Bounds from concavity in the t–J model on a chain with pentagons and five sites per cell at n = 4/5

Spin-½ electrons move on an infinite one-dimensional lattice with sites A, B, C, D and E in each cell, and the operators c are projected so that no site is doubly occupied. Each cell's bonds, with the far end's cell offset in brackets, are of four types:
  α: A–E
  β: B–C, C–B(1)
  γ: B–E, B–A(1)
  δ: C–D
Coordination numbers are 2 for A and E, 4 for B, 3 for C, and 1 for D.

  H = Σ_bonds [−t T_ij + J(S_i·S_j − (1/4) n_i n_j)],

with T_ij = Σ_σ (c†_iσ c_jσ + h.c.), n_i = n_i↑ + n_i↓ and S_i the spin at i. Here t = 1 and J = 0.4. There are n = 4/5 electrons per site, or 4 per cell, and e is the ground-state energy per site. What do energy bounds at other values of J prove about w = ⟨∂H/∂J⟩ per site, in any ground state at J = 0.4?

Bounds on e and w are rounded outwards (lower ones down, upper ones up). Gaps come from the printed numbers.

Here w = 0.2⟨S_i·S_j on α bonds⟩ − 0.05⟨n_i n_j on α bonds⟩ + 0.4⟨S_i·S_j on β bonds⟩ − 0.1⟨n_i n_j on β bonds⟩ + 0.4⟨S_i·S_j on γ bonds⟩ − 0.1⟨n_i n_j on γ bonds⟩ + 0.2⟨S_i·S_j on δ bonds⟩ − 0.05⟨n_i n_j on δ bonds⟩, averaged over equivalent terms. The ground state at J = 0.4 is a trial state at any other J, so e(J) ≤ e(0.4) + (J − 0.4)w. A lower bound at a larger J therefore limits w from below, and one at a smaller J from above.

Lower bounds come from Anderson's argument. In a symmetry-averaged state equivalent terms have equal means, so one cell of H − μ Σ n_i has the same mean as any cluster operator h with the same total coefficient for each type of term. That mean is at least the lowest level of h over all particle numbers. The equivalent sites are A ~ E. The coefficients are optimized on the sites B0 C0 D0 A1 E1, and then on B0 C0 D0 A1 B1 C1 D1 E1 A2, there with T_ij and S_i·S_j allowed on further pairs, in 4 s a point. Sites are named by position, so B1 is site B of cell 1. Upper bounds are from matrix-product states of bond dimension up to 56. The gap between the two is given relative to the energy that the upper bound gains over uncorrelated sites, filled at random.

At J = 0.4, with sites numbered from 1 as listed, the coefficients on five sites, at μ = 1.09, round to
  h = −T_45 − 2 T_12 − 2 T_14 − T_23 + 0.4 S_4·S_5 + 0.8 S_1·S_2 + 0.8 S_1·S_4 + 0.4 S_2·S_3 − 0.1 n_4 n_5 − 0.2 n_1 n_2 − 0.2 n_1 n_4 − 0.1 n_2 n_3 − 2.26 n_4 + 0.08 n_5 − 1.09 n_1 − 1.09 n_2 − 1.09 n_3.
With 0, 1, 2, … electrons the lowest levels are about 0.00, −4.44, −6.99, −8.047, −8.059, −7.17. The proved minimum gives e ≥ [−8.0594 + 1.09 × 4]/5 ≥ −0.7399.

At J = 0.8, the coefficients on five sites, at μ = 0.38, round to
  h = −T_45 − 2 T_12 − 2 T_14 − T_23 + 0.8 S_4·S_5 + 1.6 S_1·S_2 + 1.6 S_1·S_4 + 0.8 S_2·S_3 − 0.2 n_4 n_5 − 0.4 n_1 n_2 − 0.4 n_1 n_4 − 0.2 n_2 n_3 − n_4 + 0.24 n_5 − 0.38 n_1 − 0.38 n_2 − 0.38 n_3.
The levels are about 0.00, −3.54, −5.57, −6.179, −6.197, −5.34. The proved minimum gives e ≥ [−6.1968 + 0.38 × 4]/5 ≥ −0.9354.

The table's other lower bounds, including all those on 9 sites, come from separate certificates that are not shown. Unless stated otherwise, what follows uses the better lower bound in each row.
J | lower bound, 5 sites | lower bound, 9 sites | upper bound | uncorrelated sites | gap
0 | −0.5557 | −0.4712 | – | – | –
0.1 | −0.6008 | −0.4996 | – | – | –
0.2 | −0.6465 | −0.5370 | −0.5162 | −0.0384 | 4.4%
0.3 | −0.6928 | −0.5767 | – | – | –
0.4 | −0.7399 | −0.6177 | −0.5948 | −0.0768 | 4.4%
0.6 | −0.8362 | −0.7025 | – | – | –
0.8 | −0.9354 | −0.7908 | −0.7654 | −0.1536 | 4.2%
1.2 | −1.1435 | −0.9769 | – | – | –
1.6 | −1.3684 | −1.1741 | – | – | –

The chords from J = 0.4 are:
  to 0: w ≤ (−0.5948 + 0.4712)/0.4 ≤ −0.309
  to 0.1: w ≤ (−0.5948 + 0.4996)/0.3 ≤ −0.317
  to 0.2: w ≤ (−0.5948 + 0.5370)/0.2 ≤ −0.289
  to 0.3: w ≤ (−0.5948 + 0.5767)/0.1 ≤ −0.181
  to 0.6: w ≥ (−0.7025 + 0.5948)/0.2 ≥ −0.539
  to 0.8: w ≥ (−0.7908 + 0.5948)/0.4 ≥ −0.490
  to 1.2: w ≥ (−0.9769 + 0.5948)/0.8 ≥ −0.478
  to 1.6: w ≥ (−1.1741 + 0.5948)/1.2 ≥ −0.483
So −0.478 ≤ w ≤ −0.317, from J = 1.2 and 0.1. The trial state has −0.413 (uncertified). With five sites the range is −0.645 to −0.097. The short chord to 0.6 is not the best, and over so small a step the gap 0.0229 amounts to 0.11 in w.

At J = 0.2 the best chords go to 0.8 and 0: w ≥ (−0.7908 + 0.5162)/0.6 ≥ −0.458 and w ≤ (−0.5162 + 0.4712)/0.2 ≤ −0.225, against −0.359 in the trial state.
At J = 0.8 the best chords go to 1.6 and 0.2: w ≥ (−1.1741 + 0.7654)/0.8 ≥ −0.511 and w ≤ (−0.7654 + 0.5370)/0.6 ≤ −0.380, against −0.439 in the trial state.
These two ranges overlap, so they do not prove that w changes at all. Concavity also fills in the table: e(0.5) is at least the average of −0.6177 and −0.7025, so at least −0.6601, and at most −0.5948 + 0.1 × (−0.317) ≤ −0.6265.